Solvable potentials from below for a well between two plateaus

(a) A particle on the line has H = −d²/dx² + V with V = 20 tanh⁴x + (1/2) tanh x (ħ²/2m = 1). E₀ < E₁ < … are its levels. Bound the first levels from below, each by its own solvable potential, and enclose the spacing E₁ − E₀.
(b) As in (a), with V = 60 tanh⁴x + (1/2) tanh x.

Bounds are rounded outwards (lower ones down, upper ones up). Percentages and bounds on E₁ − E₀ come from the rounded numbers as printed.

(a) Put t = tanh x ∈ (−1, 1), so that t′ = 1 − t² and V = 20t⁴ + t/2, which tends to 39/2 on the left and 41/2 on the right.

By the min–max principle, V ≥ V₀ + C everywhere puts each level at least C above the matching level of V₀. The best V₀ can differ for each n.

Level n = 0. The Rosen–Morse potential V₀ = 6t² + t/2 has levels eₙ = 6 − (2 − n)² − (1/16)/(2 − n)² while 2 − n > 1/2, and a continuum from 11/2. Since
  V − V₀ + 9/20 = 20t⁴ − 6t² + 9/20 = 20(t² − 3/20)² ≥ 0
min–max gives E₀ ≥ 127/64 − 9/20 = 491/320.

Level n = 1. The Rosen–Morse potential V₀ = 63t²/4 + 7t/20 has levels eₙ = 63/4 − (7/2 − n)² − (49/1600)/(7/2 − n)² while 7/2 − n > √70/20, and a continuum from 77/5. Since
  V − V₀ + 13/4 = 20t⁴ − 63t²/4 + 3t/20 + 13/4 = 20(t² − 2/5)² + (1/4)(t + 3/10)² + 11/400 ≥ 0
min–max gives E₁ ≥ 94951/10000 − 13/4 = 62451/10000.

Level n = 2. The Rosen–Morse potential V₀ = 20t² + 2t/5 has levels eₙ = 20 − (4 − n)² − (1/25)/(4 − n)² while 4 − n > √5/5, and a continuum from 98/5. Since
  V − V₀ + 41/8 = 20t⁴ − 20t² + t/10 + 41/8 = 20(t² − 1/2)² + (t/10 + 1/8) ≥ 0
min–max gives E₂ ≥ 1599/100 − 41/8 = 2173/200.

Upper bounds. The eigenvalues of H on any two-dimensional subspace, its Ritz values, lie above E₀ and E₁ in turn. Take φ = (sech x)^(8/3) and the orthogonal χ = tφ. Matrix elements are taken as (g, Hh) = ∫(g′h′ + Vgh). Averaging over the normalized φ², (n + 16/3)⟨tⁿ⁺¹⟩ = n⟨tⁿ⁻¹⟩, so ⟨t⟩ = 0, ⟨t²⟩ = 3/19, ⟨t³⟩ = 0, ⟨t⁴⟩ = 27/475, ⟨t⁵⟩ = 0 and ⟨t⁶⟩ = 81/2945. Then
  (φ, Hφ) = ⟨20t⁴ + 64t²/9 + t/2⟩ = 108/95 + 64/57 = 644/285
  (φ, Hχ) = ⟨20t⁵ + 88t³/9 + t²/2 − 8t/3⟩ = 3/38
  (χ, Hχ) = ⟨20t⁶ + 121t⁴/9 + t³/2 − 22t²/3 + 1⟩ = 324/589 + 363/475 − 22/19 + 1 = 17028/14725
  ‖χ‖² = ⟨t²⟩ = 3/19
The Ritz values solve (E − 644/285)(E − 5676/775) = 3/76, so E₀ ≤ 211676/44175 − √((111856/44175)² + 3/76) < 2.26 and E₁ ≤ 211676/44175 + √((111856/44175)² + 3/76) < 7.34.

So 1.53 ≤ E₀ ≤ 2.26 and 6.24 ≤ E₁ ≤ 7.34, which gives 3.98 ≤ E₁ − E₀ ≤ 5.81. Numerically (not certified) the levels are 2.206, 7.273 and 12.441, so the lower bounds 1.53, 6.24 and 10.86 miss by 13%, 20% and 31% of the first spacing.

(b) Put t = tanh x ∈ (−1, 1), so that t′ = 1 − t² and V = 60t⁴ + t/2, which tends to 119/2 on the left and 121/2 on the right.

Level n = 0. The Rosen–Morse potential V₀ = 12t² + 3t/5 has levels eₙ = 12 − (3 − n)² − (9/100)/(3 − n)² while 3 − n > √30/10, and a continuum from 57/5. Since
  V − V₀ + 3/4 = 60t⁴ − 12t² − t/10 + 3/4 = 60(t² − 1/10)² + (3/20 − t/10) ≥ 0
min–max gives E₀ ≥ 299/100 − 3/4 = 56/25.

Level n = 1. The Rosen–Morse potential V₀ = 30t² + t/2 has levels eₙ = 30 − (5 − n)² − (1/16)/(5 − n)² while 5 − n > 1/2, and a continuum from 59/2. Since
  V − V₀ + 15/4 = 60t⁴ − 30t² + 15/4 = 60(t² − 1/4)² ≥ 0
min–max gives E₁ ≥ 3583/256 − 15/4 = 2623/256.

Level n = 2. The Rosen–Morse potential V₀ = 42t² has levels eₙ = 42 − (6 − n)² while 6 − n > 0, and a continuum from 42. Since
  V − V₀ + 8 = 60t⁴ − 42t² + t/2 + 8 = 60(t² − 7/20)² + (t/2 + 13/20) ≥ 0
min–max gives E₂ ≥ 26 − 8 = 18.

Upper bounds. Take φ = sech⁵x and the orthogonal χ = tφ. Averaging over the normalized φ², (n + 10)⟨tⁿ⁺¹⟩ = n⟨tⁿ⁻¹⟩, so ⟨t⟩ = 0, ⟨t²⟩ = 1/11, ⟨t³⟩ = 0, ⟨t⁴⟩ = 3/143, ⟨t⁵⟩ = 0 and ⟨t⁶⟩ = 1/143. Then
  (φ, Hφ) = ⟨60t⁴ + 25t² + t/2⟩ = 180/143 + 25/11 = 505/143
  (φ, Hχ) = ⟨60t⁵ + 30t³ + t²/2 − 5t⟩ = 1/22
  (χ, Hχ) = ⟨60t⁶ + 36t⁴ + t³/2 − 12t² + 1⟩ = 60/143 + 108/143 − 12/11 + 1 = 155/143
  ‖χ‖² = ⟨t²⟩ = 1/11
The Ritz values solve (E − 505/143)(E − 155/13) = 1/44, so E₀ ≤ 85/11 − √((600/143)² + 1/44) < 3.6 and E₁ ≤ 85/11 + √((600/143)² + 1/44) < 12.0.

So 2.2 ≤ E₀ ≤ 3.6 and 10.2 ≤ E₁ ≤ 12.0, which gives 6.6 ≤ E₁ − E₀ ≤ 9.8. Numerically (not certified) the levels are 3.47, 11.80 and 21.39, so the lower bounds 2.2, 10.2 and 18.0 miss by 15%, 19% and 41% of the first spacing.